Freezing one spin at a time: a lower bound for a 15-site piece of the square lattice in the attractive Hubbard model

The sites, with one orbital each, lie on a square grid:

 1   2   3
 4   5   6   7
 8   9  10  11  12
13          14  15

The 20 nearest-neighbour bonds are 1–2–3, 4–5–6–7, 8–9–10–11–12, 14–15, 1–4, 2–5, 3–6, 4–8, 5–9, 6–10, 7–11, 8–13, 11–14 and 12–15. The Hamiltonian is H = −t Σ hᵢⱼ + U Σ nᵢ↑nᵢ↓, where hᵢⱼ = Σσ (c†ᵢσ cⱼσ + h.c.) hops along a bond. Here t = 1 and U = −2, so energies are in units of t.

We bound E₀, the lowest energy of this finite lattice model with 10 electrons, from below using only 15×15 matrices.

Bounds are rounded outwards (lower ones down, upper ones up), unless marked “about”. Gaps and percentages come from the printed numbers.

The one-electron levels are ±3.003, ±2.304, ±1.667, ±1.458, ±0.630, ±0.561, ±0.238 and 0, so 10 free electrons close a shell below a gap of 0.069. Minimizing the one-body part and the interaction separately gives about −28.12. From above, the best determinant found gives −21.799 and a matrix-product state of bond dimension 200 gives E₀ ≤ −22.561, a correlation energy of 0.762.

Every multiplet has a state with five electrons of each spin. Write H = H↑ + H↓, where H↑ has the up spins' one-body terms and half of the interaction. The down electrons don't move in H↑ (a Falicov–Kimball model), so its minimum is found by freezing them on five sites, lowering those by 1, and filling the lowest five levels. H↓ has the same minimum. There are 3,003 patterns, in 2,288 symmetry classes, and all were bounded in interval arithmetic in 0.1 s. These are the lowest eight and the highest two. A bond is cut if just one of its ends holds a frozen electron.

frozen on | equivalent patterns | bonds cut | moving electrons there | energy ≥
{1, 6, 8, 11, 15} | 1 | 15 | 3.07 | −11.6244
{2, 6, 8, 11, 15} | 1 | 16 | 3.15 | −11.6015
{1, 6, 9, 11, 15} | 1 | 15 | 3.00 | −11.5588
{2, 4, 6, 9, 11} | 1 | 17 | 3.09 | −11.5543
{1, 5, 8, 11, 15} | 1 | 15 | 2.98 | −11.5496
{4, 6, 9, 11, 15} | 1 | 16 | 2.97 | −11.5377
{1, 2, 8, 11, 15} | 1 | 12 | 2.89 | −11.5348
{2, 4, 9, 11, 15} | 1 | 15 | 2.94 | −11.5346
{11, 12, 13, 14, 15} | 1 | 3 | not unique | −10.8450
{1, 12, 13, 14, 15} | 1 | 5 | not unique | −10.8231

With {1, 6, 8, 11, 15} frozen, the filled levels are −3.386, −2.797, −2.231, −1.928 and −1.283, and the next is −0.753. Before rounding, the filled levels add up to the table's first energy, so E₀ ≥ 2×(−11.6244) = −23.2488. That closes 88% of the distance from −28.12 to the upper bound and leaves 90% of the correlation energy.

Nothing yet makes the frozen and the moving electrons share one density, as the two spins do at Sᶻ = 0 in any multiplet. Adding Σ wᵢ(nᵢ↑ − nᵢ↓) to H↑ and subtracting it from H↓ leaves H unchanged, and keeps the halves mirror images. A moving electron now pays wᵢ and a frozen one −wᵢ. The table gives mean densities per spin and site for the pattern above, each rounded on its own, and tuned values of w, with w₁ = 0.

equivalent sites | frozen | moving | trial state | w
1 | 1 | 0.60 | 0.35 | 0
2 | 0 | 0.26 | 0.38 | 0.03
3 | 0 | 0.18 | 0.26 | 0.12
4 | 0 | 0.23 | 0.36 | 0.03
5 | 0 | 0.22 | 0.29 | 0.1
6 | 1 | 0.54 | 0.39 | 0
7 | 0 | 0.16 | 0.34 | 0.06
8 | 1 | 0.56 | 0.44 | −0.06
9 | 0 | 0.21 | 0.43 | −0.02
10 | 0 | 0.20 | 0.30 | 0.1
11 | 1 | 0.65 | 0.42 | −0.03
12, 14 | 0 | 0.18 | 0.23 | 0.07
13 | 0 | 0.11 | 0.18 | 0.08
15 | 1 | 0.71 | 0.41 | −0.01

lowest patterns now | bonds cut | filled levels' sum ≥ | Σw over the pattern | energy ≥
{2, 6, 8, 11, 15} | 16 | −11.5420 | −0.07 | −11.4720
{1, 5, 8, 11, 15} | 15 | −11.4719 | 0 | −11.4719
{2, 4, 7, 9, 15} | 13 | −11.3818 | 0.09 | −11.4718
{1, 6, 8, 11, 15} | 15 | −11.5704 | −0.1 | −11.4704
{3, 4, 9, 11, 15} | 14 | −11.3802 | 0.09 | −11.4702
{2, 3, 5, 6, 8} | 8 | −11.2785 | 0.19 | −11.4685

So E₀ ≥ 2×(−11.4720) = −22.9440, and the gap shrinks by 44%, to 50% of the correlation energy. For other U and electron numbers N the same steps give:

U | N | a lowest pattern at w = 0 | bonds cut | E₀ ≥ | with tuned w | E₀ ≤ (determinant)
−4 | 10 | {2, 6, 8, 11, 15} | 16 | −30.195 | −29.637 | −27.387
0.5 | 10 | {3, 10, 12, 13, 14} | 10 | −17.568 | −17.401 | −17.260
2 | 10 | {3, 10, 12, 13, 14} | 10 | −16.266 | −15.854 | −14.925
4 | 10 | {1, 3, 12, 13, 15} | 7 | −15.169 | −14.585 | −12.184
8 | 10 | {3, 12, 13, 14, 15} | 5 | −14.353 | −13.476 | −9.610
16 | 10 | {3, 12, 13, 14, 15} | 5 | −13.887 | −12.847 | −9.061
−2 | 4 | {5, 11} | 8 | −12.017 | −11.610 | −11.346
−2 | 6 | {6, 8, 11} | 11 | −16.382 | −15.971 | −15.407
−2 | 8 | {2, 6, 8, 11} | 14 | −20.372 | −19.920 | −19.202
−2 | 12 | {1, 3, 5, 8, 11, 15} | 17 | −25.946 | −25.701 | −24.316
−2 | 14 | {2, 4, 6, 9, 11, 13, 15} | 20 | −28.587 | −28.385 | −26.770
−2 | 16 | {1, 3, 5, 7, 8, 10, 12, 14} | 20 | −30.587 | −30.385 | −28.770